Weighted clusters for the transverse-field Ising ferromagnet on the lonsdaleite lattice, J = (−1, −1), h = 2

Spins 1/2 with Pauli matrices X, Y, Z sit on the infinite lonsdaleite lattice (hexagonal diamond). Its 3D cell has four sites (A1 to A4), and A2(−1,0,0) is A2 shifted by (−1,0,0) cells. Each cell's eight bonds form two symmetry classes:
class 1, J₁ = −1: A1–A2, A1–A2(−1,0,0), A1–A2(0,1,0), A3–A4, A3–A4(−1,0,0), A3–A4(0,1,0) (making sheets)
class 2, J₂ = −1: A1–A3, A2–A4(0,0,−1) (making dimers)
H = Σ J ZᵢZⱼ − h Σ Xᵢ counts each bond once, with h = 2. Bound the ground-state energy per site, e.

Bounds are rounded outwards (lower ones down, upper ones up). Unless stated otherwise, gaps and percentages come from the printed numbers.

Let z₁, z₂ be the means of ⟨ZZ⟩ over each class and x that of ⟨X⟩ over the sites. Then e = −1.5 z₁ − 0.5 z₂ − 2x. A site's X term anticommutes with its half of its bonds, of norm 2. Their squares add, so e ≥ −√(2² + 2²) ≥ −2.8285.

Any state bounds e from above. These repeat a unit along the given cell vectors, perhaps with commuting or disjoint gates on top, so that interval arithmetic can evaluate them on the infinite lattice.
optimized unit | repeated by | e ≤
four unentangled spins | (1,0,0) (0,1,0) (0,0,1) | −2.5 + 10⁻⁶
four spins with 8 commuting gates exp(−iθSᶻSᶻ), one a bond, in local axes | (1,0,0) (0,1,0) (0,0,1) | −2.5104
one 16-site cluster | (2,2,0) (1,0,1) (1,0,−1) | −2.5065
one 16-site cluster joined by four 4-site gates | (2,2,0) (1,−1,0) (0,1,1) | −2.5106

For Anderson's cluster bound, spread one cell's total couplings, −6 for z₁, −2 for z₂ and −8 for x, over the matching terms in a cluster, to make an operator W. Averaged over its symmetry copies, ⟨W⟩ = 4e in the ground state, so e ≥ λ/4 for its lowest eigenvalue λ. The weights can be tuned, and other terms added with weights that cancel over equivalent places, since neither changes that average. These are six of 44 clusters tried with tuned weights, each the best trade-off of bound and simplicity in its size range, except IV, picked as a weaker contrast:
I, A1 with its four neighbours: A1, A3, A2, A2(−1,0,0), A2(0,1,0)
II, a class-2 bond with five of its six neighbours: A1, A3, A2(−1,0,0), A2(0,1,0), A4(−1,0,0), A4(0,1,0), A4
III, a class-2 bond with its six neighbours: A1, A3, A2, A4, A2(−1,0,0), A2(0,1,0), A4(−1,0,0), A4(0,1,0)
IV, A1 with three of its four neighbours and four further sites: A1, A2, A2(−1,0,0), A2(0,1,0), A4(0,0,−1), A4(−1,0,−1), A4(0,1,−1), A3(0,0,−1)
V, a class-1 bond with its six neighbours and two further sites: A1, A2, A3, A4(0,0,−1), A4, A3(0,0,−1), A1(1,0,0), A1(0,−1,0), A2(−1,0,0), A2(0,1,0)
VI, A1 with its four neighbours and eight further sites: A1, A2, A3, A2(−1,0,0), A2(0,1,0), A1(1,1,0), A1(−1,−1,0), A4(−1,0,−1), A4(0,1,−1), A4(−1,0,0), A4(0,1,0), A1(−1,0,0), A1(0,1,0)

The table has certified lower bounds on e, with the number of free weights in brackets. The gap is from a row's best bound to the best trial state's energy, relative to that energy's magnitude, 2.5106.
cluster | sites | bonds by class | equal weights | tuned weights | added pair terms | added three-site terms | gap | seconds
I | 5 | 3+1 | −2.6785 | −2.5592 (2) | none free | none free | 1.9% | <0.1
II | 7 | 5+1 | −2.6853 | −2.5369 (6) | −2.5322 (25) | −2.5311 (114) | 0.82% | 1
III | 8 | 6+1 | −2.7048 | −2.5285 (1) | none free | none free | 0.71% | 0.3
IV | 8 | 6+3 | −2.5659 | −2.5435 (1) | none free | none free | 1.3% | 0.3
V | 10 | 7+2 | −2.6516 | −2.5230 (5) | −2.5171 (21) | −2.5168 (93) | 0.25% | 28
VI | 13 | 9+3 | −2.6541 | −2.5185 (12) | not run | not run | 0.31% | 18
On V, tuned weights close 91% of the gap from −2.6516, added pair terms 4.2% and added three-site terms 0.21%. The 7 sites of II beat the 8 of IV by 0.0124.

Number the sites of V from 1 to 10. Each row's terms share its weight evenly.
for | terms | equal weight | mean in a ground state of that W | tuned weight
z₁ | 1–2 | −6/7 | 0.839 | −2
z₁ | 1–9, 1–10, 2–7, 2–8 | −24/7 | 0.660 | −3.7
z₁ | 3–5, 4–6 | −12/7 | 0.600 | −0.3
z₂ | 1–3, 2–4 | −2 | 0.769 | −2
x | 1, 2 | −1.6 | 0.361 | −5
x | 3, 4 | −1.6 | 0.559 | −1.1
x | 5, 6 | −1.6 | 0.774 | −0.1
x | 7, 8, 9, 10 | −3.2 | 0.733 | −1.8
Equal weights let x be 0.361 on site 1 but 0.774 on the equivalent site 5. Tuning gives these two terms the weights −2.5 and −0.050, and both means become 0.557 in a mixture of the tuned W's lowest states. With these rounded weights, interval Cholesky factorization proves W ≥ −10.0929, so e ≥ −2.5233. The table's −2.5230 comes from a separate certificate, with the weights tuned to seven decimals.

That optimum still tells apart operators that the lattice makes equivalent. Added terms equalize the sets (a), (b) and (c) in turn, each the best of up to four tried, using eight of the 16 further free weights.
set | added terms | mean just before its turn | weight
(a) | Z₁Z₄, Z₂Z₃ | 0.676 | −0.04
(a) | Z₁Z₅, Z₂Z₆ | 0.672 | −1.28
(a) | Z₄Z₇, Z₄Z₈, Z₃Z₉, Z₃Z₁₀ | 0.696 | 1.02
(a) | Z₅Z₇, Z₅Z₈, Z₆Z₉, Z₆Z₁₀ | 0.688 | 0.3
(b) | Y₁Y₂ | −0.087 | −0.7
(b) | Y₁Y₉, Y₁Y₁₀, Y₂Y₇, Y₂Y₈ | −0.073 | 0.55
(b) | Y₃Y₅, Y₄Y₆ | −0.059 | 0.15
(c) | Y₁Y₄, Y₂Y₃ | −0.015 | −0.07
(c) | Y₁Y₅, Y₂Y₆ | −0.025 | −0.26
(c) | Y₄Y₇, Y₄Y₈, Y₃Y₉, Y₃Y₁₀ | 0.001 | 0.26
(c) | Y₅Y₇, Y₅Y₈, Y₆Y₉, Y₆Y₁₀ | −0.007 | 0.07
The eight earlier weights are now −3.9, −2.48, 0.38, −2, −6.99, −0.25, −0.28, −0.48. With this rounding, W ≥ −10.0729, so e ≥ −2.5183, a gain of 0.005. With unrounded weights, the three steps bring 43.4%, 39.3% and 17.3% of the gain. The table's −2.5171 comes from a separate certificate, with all 21 free weights tuned to seven decimals.

The best lower bound is the table's entry for V with added three-site terms, whose certificate isn't printed. So −2.5168 ≤ e ≤ −2.5106, which is 0.0106 to 0.0168 below the unentangled state's −2.5. Quantum Monte Carlo on 1024 sites at temperature 1/10 gives an uncertified −2.5115 ± 0.0006.
uncertified mean | optimum of cluster V | best trial state | difference × coefficient in e
z₁ | 0.7135 | 0.7334 | −0.0299
z₂ | 0.7128 | 0.7340 | −0.0106
x | 0.5451 | 0.5218 | 0.0466
The last column adds up to 0.0061, which differs from cluster V's gap of 0.0062 owing to rounding.

Retuning cluster V, without added terms, at other values of h gives these bounds, beside its uncertified means:
h | e ≥ | z₁ | z₂ | x
0.5 | −2.0314 | 0.98 | 0.98 | 0.13
1 | −2.1261 | 0.94 | 0.94 | 0.25
1.5 | −2.2873 | 0.85 | 0.85 | 0.39
2.5 | −2.8483 | 0.50 | 0.50 | 0.74
3 | −3.2517 | 0.34 | 0.33 | 0.86
4 | −4.1629 | 0.19 | 0.19 | 0.94
Used as a trial state at another h, the original ground state has energy e + (−x)(h − 2), which can't be below that row's bound. Since e ≤ −2.5106, h = 2.5 gives x ≤ (−2.8483 + 2.5106)/(−0.5) ≤ 0.676 and h = 1.5 gives x ≥ (−2.2873 + 2.5106)/0.5 ≥ 0.446.